Anticommuting sets for the transverse-field Ising model on an infinite decorated chain of four sites per cell

Each site has a spin ½ with Pauli matrices X, Y, Z, and a string is a product of these. H is the sum of h over all shifts of the site numbers by multiples of 4. Enclose the ground-state energy per cell, e₀, for
  (a) h = −3Z₁Z₂ + Z₂Z₃ + Z₂Z₆ + Z₃Z₄ + Z₃Z₆ − 2X₁ − 2X₂ − 5X₃ − 3X₄
  (b) h = −2Z₁Z₂ − 2Z₂Z₃ − Z₂Z₆ − 2Z₃Z₄ − 2Z₃Z₆ − 4X₁ − 3X₂ − X₃ − 4X₄
  (c) h = 2Z₁Z₂ + Z₂Z₃ + 4Z₂Z₆ + Z₃Z₄ + 4Z₃Z₆ − 4X₁ − 4X₂ − 4X₃ − 4X₄

Bounds are rounded outwards (lower ones down, upper ones up). Percentages come from the rounded numbers as printed.

(a) Giving each term its own lowest eigenvalue, e₀ ≥ −19. After averaging the state over shifts, a string and its shifts have the same mean. These terms anticommute:
  Z₁Z₂ with X₁, X₂
  Z₂Z₃ with X₂, X₃
  Z₂Z₆ with X₂, X₆
  Z₃Z₄ with X₃, X₄
  Z₃Z₆ with X₃, X₆
A sum Σ aP of mutually anticommuting strings squares to Σ a², so it is at least −√(Σ a²). Splitting the terms into such groups,
  −2X₁ − 3Z₁Z₂ ≥ −√(4 + 9) = −√13
  −2X₂ + Z₂Z₆ ≥ −√(4 + 1) = −√5
  −5X₃ + Z₂Z₃ ≥ −√(25 + 1) = −√26
  −3X₄ + Z₃Z₄ ≥ −√(9 + 1) = −√10
  Z₃Z₆ ≥ −1
and e₀ ≥ −1 − √5 − √10 − √13 − √26 ≥ −15.1030.

Putting a = ⟨P⟩ gives Σ⟨P⟩² ≤ 1 on any such set. These inequalities can be added with weights, even where the sets overlap. The weighted sets
  2 × {Z₁Z₂, X₁}
  1 × {Z₁Z₂, X₂}
  2 × {Z₂Z₃, X₃}
  2 × {Z₃Z₄, X₄}
  1 × {Z₂Z₆, X₂}
  2 × {Z₃Z₆, X₃}
add up to 3⟨Z₁Z₂⟩² + 2⟨Z₂Z₃⟩² + ⟨Z₂Z₆⟩² + 2⟨Z₃Z₄⟩² + 2⟨Z₃Z₆⟩² + 2⟨X₁⟩² + 2⟨X₂⟩² + 4⟨X₃⟩² + 2⟨X₄⟩² ≤ 10. By Cauchy–Schwarz, with each squared coupling divided by its coefficient in that sum,
  ⟨h⟩² ≤ 10·(9/3 + 1/2 + 1 + 1/2 + 1/2 + 4/2 + 4/2 + 25/4 + 9/2) = 405/2,
so e₀ ≥ −9√10/2 ≥ −14.2303.

For an upper bound, take these blocks side by side (unnormalized, with Z = 1 on ↑), repeated every four sites:
  2|↑↑⟩ + |↑↓⟩ + |↓↑⟩ + 2|↓↓⟩ on sites 1 and 2, with ⟨X₁⟩ = ⟨X₂⟩ = 4/5, ⟨Z₂⟩ = 0, ⟨Z₁Z₂⟩ = 3/5
  6|↑↑⟩ + 7|↑↓⟩ + 7|↓↑⟩ + 6|↓↓⟩ on sites 3 and 4, with ⟨X₃⟩ = ⟨X₄⟩ = 84/85, ⟨Z₃⟩ = 0, ⟨Z₃Z₄⟩ = −13/85
A term's mean is the product of its parts' means in the blocks. This gives ⟨h⟩ = −3·(3/5) − 13/85 − 2·(4/5) − 2·(4/5) − 5·(84/85) − 3·(84/85) = −222/17 ≤ −13.0588.

Hence −14.2303 ≤ e₀ ≤ −13.0588, a gap of 9.0% of the trial energy's depth below the spectrum's mean (at 0). A ring of 12 sites gives −13.312 (uncertified).

(b) Term by term, e₀ ≥ −21. Grouping the terms,
  −4X₁ − 2Z₁Z₂ ≥ −√(16 + 4) = −2√5
  −3X₂ − 2Z₂Z₃ ≥ −√(9 + 4) = −√13
  −X₃ − 2Z₃Z₆ ≥ −√(1 + 4) = −√5
  −4X₄ − 2Z₃Z₄ ≥ −√(16 + 4) = −2√5
  −Z₂Z₆ ≥ −1
and e₀ ≥ −1 − 5√5 − √13 ≥ −15.7859.

The weighted sets
  10 × {Z₁Z₂, X₁}
  6 × {Z₂Z₃, X₂}
  10 × {Z₃Z₄, X₄}
  3 × {Z₂Z₆, X₂}
  4 × {Z₃Z₆, X₃}
  2 × {Z₃Z₆, X₆}
add up to 10⟨Z₁Z₂⟩² + 6⟨Z₂Z₃⟩² + 3⟨Z₂Z₆⟩² + 10⟨Z₃Z₄⟩² + 6⟨Z₃Z₆⟩² + 10⟨X₁⟩² + 11⟨X₂⟩² + 4⟨X₃⟩² + 10⟨X₄⟩² ≤ 35. By Cauchy–Schwarz,
  ⟨h⟩² ≤ 35·(4/10 + 4/6 + 1/3 + 4/10 + 4/6 + 16/10 + 9/11 + 1/4 + 16/10) = 31115/132,
so e₀ ≥ −15.3532.

For an upper bound, take these blocks side by side, repeated every four sites:
  5|↑↑⟩ + |↑↓⟩ + 3|↓↑⟩ + |↓↓⟩ on sites 1 and 2, with ⟨X₁⟩ = ⟨Z₂⟩ = 8/9, ⟨X₂⟩ = ⟨Z₁Z₂⟩ = 4/9
  7|↑↑⟩ + 4|↑↓⟩ + |↓↑⟩ + |↓↓⟩ on sites 3 and 4, with ⟨X₃⟩ = 22/67, ⟨Z₃⟩ = 63/67, ⟨X₄⟩ = 58/67, ⟨Z₃Z₄⟩ = 33/67
This gives ⟨h⟩ = −2·(4/9) − 2·(8/9)·(63/67) − (8/9)·(8/9) − 2·(33/67) − 2·(63/67)·(8/9) − 4·(8/9) − 3·(4/9) − 22/67 − 4·(58/67) ≤ −14.6873.

Hence −15.3532 ≤ e₀ ≤ −14.6873, a gap of 4.5% of the trial energy's depth below the spectrum's mean (at 0). A ring of 12 sites gives −14.748.

(c) Term by term, e₀ ≥ −28. Grouping the terms,
  −4X₁ + 2Z₁Z₂ ≥ −√(16 + 4) = −2√5
  −4X₂ + 4Z₂Z₆ ≥ −√(16 + 16) = −4√2
  −4X₃ + 4Z₃Z₆ ≥ −√(16 + 16) = −4√2
  −4X₄ + Z₃Z₄ ≥ −√(16 + 1) = −√17
  Z₂Z₃ ≥ −1
and e₀ ≥ −1 − 8√2 − 2√5 − √17 ≥ −20.9090.

The weighted sets
  7 × {Z₁Z₂, X₁}
  1 × {Z₂Z₃, X₂}
  1 × {Z₂Z₃, X₃}
  6 × {Z₃Z₄, X₄}
  8 × {Z₂Z₆, X₂}
  8 × {Z₃Z₆, X₃}
add up to 7⟨Z₁Z₂⟩² + 2⟨Z₂Z₃⟩² + 8⟨Z₂Z₆⟩² + 6⟨Z₃Z₄⟩² + 8⟨Z₃Z₆⟩² + 7⟨X₁⟩² + 9⟨X₂⟩² + 9⟨X₃⟩² + 6⟨X₄⟩² ≤ 31. By Cauchy–Schwarz,
  ⟨h⟩² ≤ 31·(4/7 + 1/2 + 16/8 + 1/6 + 16/8 + 16/7 + 16/9 + 16/9 + 16/6) = 26846/63,
so e₀ ≥ −20.6429.

For an upper bound, take these blocks side by side, repeated every four sites:
  3|↑↑↑⟩ + 7|↑↑↓⟩ + 4|↑↓↑⟩ + 5|↑↓↓⟩ + 5|↓↑↑⟩ + 4|↓↑↓⟩ + 7|↓↓↑⟩ + 3|↓↓↓⟩ on sites 3, 5 and 6, with ⟨X₃⟩ = 86/99, ⟨Z₃⟩ = ⟨Z₆⟩ = 0, ⟨X₅⟩ = 94/99, ⟨X₆⟩ = 82/99, ⟨Z₃Z₆⟩ = −49/99, ⟨Z₅Z₆⟩ = −31/99
  |↑⟩ + |↓⟩ on site 4, with ⟨X₄⟩ = 1, ⟨Z₄⟩ = 0
This gives ⟨h⟩ = 2·(−31/99) + 4·(−49/99) − 4·(94/99) − 4·(82/99) − 4·(86/99) − 4 = −1702/99 ≤ −17.1919.

Hence −20.6429 ≤ e₀ ≤ −17.1919, a gap of 20% of the trial energy's depth below the spectrum's mean (at 0). A ring of 12 sites gives −17.886.